An acceptor in a spherical valence band

The Luttinger parameters are γ₁ = 1 and γ₂ = γ₃ = 0.3. With spin-3/2 matrices J, in effective atomic units, H = 0.875p² − 0.3(p·J)² − 1/r. Enclose E, the second level with total angular momentum F = 3/2 and even parity, in the 3D continuum.

Bounds are rounded outwards (lower ones down, upper ones up), and each ε up to which W ≥ 0 is proved is rounded down. Gaps and percentages come from the printed numbers.

The bands' inverse masses are 0.4 and 1.6. The kinetic energy is ½p·Gp for a 12×12 matrix G, whose symmetric choice has eigenvalues −0.2 (×4), 1.3 (×6) and 2.5 (×2). The momenta commute, so 0.6iε_abc J_c can be added to G_ab for free, which makes them 0.4 (×10) and 4 (×2).

The kinetic energy is at least 0.2p², and the sector's second Coulomb level has n = 2, so E ≥ −1/(2·0.4·2²) ≥ −0.3125.

To prove E ≥ ε, show that H − ε has at most one negative eigenvalue. For a share t of the kinetic energy, write H − ε = [t(p² + λ²)/2 − 1/r] + W. The bracket is diagonal in the Sturmians, which are Coulomb functions with the common exponent λ and ⟨1/r⟩ = 1. Its entries are tλn − 1, with n = radial nodes + ℓ + 1, so only the first few are negative. W is a sum of squares ‖Xψ‖². Projecting each Xψ on a few Sturmians can only lower it, and leaves a finite matrix (Bazley–Fox).

Take t = 0.39, λ = 1.1 and ε = −0.236, so that W = ½p·(G − 0.39)p + 0.00005. Drop the last term, which is positive. Let c₁ to c₁₀ be ψ's coefficients on (nℓ) = 1s, 2s, 3s, 3d, 4s, 4d, 5s, 5d, 6s, 6d. The bracket is nonnegative on all others, and on these it gives
  −0.571c₁² − 0.142c₂² + 0.287c₃² + 0.287c₄² + 0.716c₅² + 0.716c₆² + 1.145c₇² + 1.145c₈² + 1.574c₉² + 1.574c₁₀².
Projected on n ≤ 5, the term in p·(G − t)p adds
  0.3259(c₁ + (31√2/68)c₂ − (3√3/34)c₃ + 1.664c₄ − (4/17)c₅ + 0.9056c₆ − (5√5/34)c₇ + 0.6051c₈ − (5√6/68)c₉ + 0.2964c₁₀)²
  + 0.4588(c₂ + (25√6/93)c₃ − 0.2048c₄ − (8√2/31)c₅ + 1.405c₆ − (5√10/31)c₇ + 0.9386c₈ − (5√3/31)c₉ + 0.4598c₁₀)²
  + 0.5411(c₃ − (6√10/61)c₄ + (3√3/10)c₅ − 0.2286c₆ − (√15/5)c₇ + (6√210/61)c₈ − (3√2/10)c₉ + 0.6983c₁₀)²
  + 0.03245(c₄ + 0.3840c₆ − 0.06472c₈ − 0.03170c₁₀)²
  + 0.5033(c₅ − (12√5/61)c₆ − (√6/3)c₉ + (8√105/61)c₁₀)²
  + 0.03592(c₆ + 0.3997c₈ − 0.08256c₁₀)²
  + 0.03263(c₈ + (√6/4)c₁₀)²
  + 0.01902(c₁₀)².
The sum has the diagonal −0.245, 0.452, 1.03, 1.29, 1.44, 2.06, 1.62, 2.81, 2.05, 2.90. Eliminating c₁₀ down to c₁ gives the pivots 2.90, 1.84, 2.54, 1.33, 1.89, 1.03, 1.20, 0.520, 0.040, −0.515. With only one negative pivot, E ≥ −0.236.

Now every square is projected on n ≤ N + 1. The upper bound is Rayleigh–Ritz's on n ≤ N, with its own λ, and both are checked in interval arithmetic.
N | functions | λ | t | lower | upper | gap/binding | seconds, given λ
2 | 2 | 1.1 | 0.39 | −0.236 | −0.125 | 0.52 | 0.08
3 | 4 | 1 | 0.398 | −0.231 | −0.158 | 0.34 | 0.1
5 | 8 | 1 | 0.398 | −0.2181 | −0.2073 | 0.051 | 0.2
7 | 12 | 1 | 0.398 | −0.2153 | −0.2118 | 0.016 | 0.1
10 | 18 | 1 | 0.398 | −0.21404 | −0.21299 | 0.0049 | 0.09
14 | 26 | 1 | 0.39 | −0.21358 | −0.213148 | 0.0020 | 0.09
20 | 38 | 1 | 0.39 | −0.21334 | −0.213184 | 7.3e-4 | 0.1
28 | 54 | 1 | 0.39 | −0.213251 | −0.2131924 | 2.7e-4 | 0.1
40 | 78 | 1 | 0.39 | −0.213215 | −0.2131936 | 1.0e-4 | 0.2
56 | 110 | 1 | 0.39 | −0.2132018 | −0.2131939 | 3.7e-5 | 0.3
80 | 158 | 1 | 0.39 | −0.2131968 | −0.2131939 | 1.4e-5 | 0.7
The binding energy obeys 0.2131939 ≤ −E ≤ 0.2131968, and relative gaps use its lower end. The earlier lower bounds fall short of the best upper one by 47% (heaviest mass) and 11% (the worked projection).

At N = 80 and λ = 1, a small t leaves more Sturmians with tλn < 1, and a large t makes W ≥ 0 fail sooner:
t | 1/(tλ) | W ≥ 0 is proved up to ε = | lower
0.04 | 25.0 | −0.0200 | −0.21331
0.1 | 10.0 | −0.0500 | −0.213224
0.2 | 5.00 | −0.1000 | −0.213206
0.39 | 2.56 | −0.1950 | −0.2131968

The best Ritz function's moments (uncertified) are ⟨1/r⟩ ≈ 0.426, ⟨r⟩ ≈ 3.50 and ⟨p²⟩ ≈ 0.946. The weights of ℓ = 0 and 2 are 0.8690 and 0.1310.

Other levels, bounded the same way:
sector | level | lower | upper | level − E ≥ | ≤
F = 3/2, odd | 1 | −0.29003 | −0.29000 | −0.07684 | −0.07680
F = 5/2, odd | 1 | −0.18294 | −0.18291 | 0.03025 | 0.03029
F = 5/2, even | 1 | −0.12670 | −0.12669 | 0.08649 | 0.08651
F = 3/2, even | 1 | −0.75149 | −0.75145 | −0.53830 | −0.53825

Varying a factor on γ₂ and γ₃:
factor | binding at least | at most
0.3 | 0.13080 | 0.13082
0.6 | 0.14990 | 0.14991
0.9 | 0.19066 | 0.19068
1 | 0.21319 | 0.21320